Driven two-photon Jaynes–Cummings model with a Kerr term: which of two sectors lies lower

A doublet (σz = ±1, σ₊ = σ₋† = |↑⟩⟨↓|) couples to an untruncated oscillator a. In units of a's quantum,
H = a†a + 2.5σz + 0.2a†²a² + 0.3(a²σ₊ + a†²σ₋) + (σ₊ + σ₋).
E₁ is the lowest energy among the states that H connects to |0,↓⟩ (no quanta), and E₂ the same for |1,↓⟩. Enclose E₂ − E₁.

Bounds are rounded outwards (lower ones down, upper ones up), and pivots are rounded down. Gaps come from the printed numbers.

First sector. a²σ₊ annihilates |0,↓⟩, and σ₊ and a†²σ₋ alternately generate |0,↓⟩, |0,↑⟩, |2,↓⟩, |2,↑⟩, |4,↓⟩, …. In this chain d(n) = ⟨n|H|n⟩ and β(n) = ⟨n−1|H|n⟩², counting sites from 0.
|2j,↓⟩: d(2j) = 2j − 2.5 + 0.2(2j)(2j−1) = 0.8j² + 1.6j − 2.5, β(2j) = 0.09(2j)(2j−1).
|2j,↑⟩: d(2j+1) = 2j + 2.5 + 0.2(2j)(2j−1) = 0.8j² + 1.6j + 2.5, β(2j+1) = 1.
Thus d = −2.5, 2.5, −0.1, 4.9, 3.9, 8.9, 9.5, 14.5, … and β = 0, 1, 0.18, 1, 1.08, 1, 2.7, 1, ….

Second sector. a²σ₊ annihilates |1,↓⟩, and σ₊ and a†²σ₋ alternately generate |1,↓⟩, |1,↑⟩, |3,↓⟩, |3,↑⟩, |5,↓⟩, ….
|2j+1,↓⟩: d(2j) = (2j+1) − 2.5 + 0.2(2j+1)(2j) = 0.8j² + 2.4j − 1.5, β(2j) = 0.09(2j+1)(2j).
|2j+1,↑⟩: d(2j+1) = (2j+1) + 2.5 + 0.2(2j+1)(2j) = 0.8j² + 2.4j + 3.5, β(2j+1) = 1.
Thus d = −1.5, 3.5, 1.7, 6.7, 6.5, 11.5, 12.9, 17.9, … and β = 0, 1, 0.54, 1, 1.8, 1, 3.78, 1, ….

In the first sector, ψ = (20, −4, 1) has Σψ² = 417 and Σdψ² = −1000 + 40 − 0.1 = −960.1, and the links subtract 2(80√1 + 4√0.18) ≥ 163.39, so ⟨H⟩ ≤ (−960.1 − 163.39)/417 ≤ −2.694. For any weight q > 0, a link can lower the energy by at most qψ(n)² + (β/q)ψ(n−1)², by a completed square. So H ≥ diag R, with R(n) = d(n) − q(n) − β(n+1)/q(n+1) and q(0) = 0. In the second sector, q(2j) = 2j+1 and q(2j+1) = 8 give, for n ≥ 1,
R(2j) = 0.8j² + 2.4j − 1.5 − (2j+1) − 0.125 = 0.8j² + 0.4j − 2.625,
R(2j+1) = 0.8j² + 2.4j + 3.5 − 8 − 0.09(2j+2) = 0.8j² + 2.22j − 4.68.
Beyond site 3, R(n) ≥ R(4) = 1.375 ≥ x = −1.7, so there the pivots of H − x, eliminated inwards by p(n) = d(n) − x − β(n+1)/p(n+1), are at least q(n). From q(4) = 5, rounding down:
p(3): 8.4 − 1.8/5 → 8.04
p(2): 3.4 − 1/8.04 → 3.275
p(1): 5.2 − 0.54/3.275 → 5.035
p(0): 0.2 − 1/5.035 → 0.001
All are positive, so E₂ ≥ −1.7 > −2.694 ≥ E₁.

Conversely, for E₂, ψ = (20, −4, 1) has Σψ² = 417 and Σdψ² = −600 + 56 + 1.7 = −542.3, and the links subtract 2(80√1 + 4√0.54) ≥ 165.87, so ⟨H⟩ ≤ (−542.3 − 165.87)/417 ≤ −1.698. For E₁, q(2j) = 1.2(2j) and q(2j+1) = 6.25 give
R(2j) = 0.8j² + 1.6j − 2.5 − 1.2(2j) − 0.16 = 0.8j² − 0.8j − 2.66,
R(2j+1) = 0.8j² + 1.6j + 2.5 − 6.25 − 0.075(2j+1) = 0.8j² + 1.45j − 3.825.
Beyond site 3, R(n) ≥ R(4) = −1.06 ≥ x = −2.697, and from q(4) = 4.8:
p(3): 7.597 − 1.08/4.8 → 7.372
p(2): 2.597 − 1/7.372 → 2.461
p(1): 5.197 − 0.18/2.461 → 5.123
p(0): 0.197 − 1/5.123 → 0.001
Hence 0.994 ≤ E₂ − E₁ ≤ −1.698 + 2.697 = 0.999.

With more digits, and the two gaps' sum relative to the splitting of about 0.997:
last site kept | E₁ | E₂ | both gaps/splitting | decided | time
1 | [−2.6954, −2.6925] | [−1.6993, −1.6925] | 0.0097 | yes | 5 ms
2 | [−2.69527, −2.69509] | [−1.69867, −1.69843] | 4.2e-4 | yes | 5 ms
3 | [−2.6952344, −2.6952299] | [−1.698660, −1.698649] | 1.6e-5 | yes | 6 ms
So 0.996569 ≤ E₂ − E₁ ≤ 0.996586 from the last row, against 1 without the coupling. The last row's upper states have ⟨a†a⟩ ≈ 0.00221 and ⟨σz⟩ ≈ −0.927, against ⟨a†a⟩ ≈ 1.00 and ⟨σz⟩ ≈ −0.924 (uncertified).

With the couplings scaled by λ:
λ | E₂ − E₁
0.25 | [0.999, 1.000]
0.5 | [0.999, 1.000]
0.75 | [0.998, 0.999]
1 | [0.996, 0.997]
1.25 | [0.992, 0.993]
1.5 | [0.984, 0.985]
2 | [0.957, 0.958]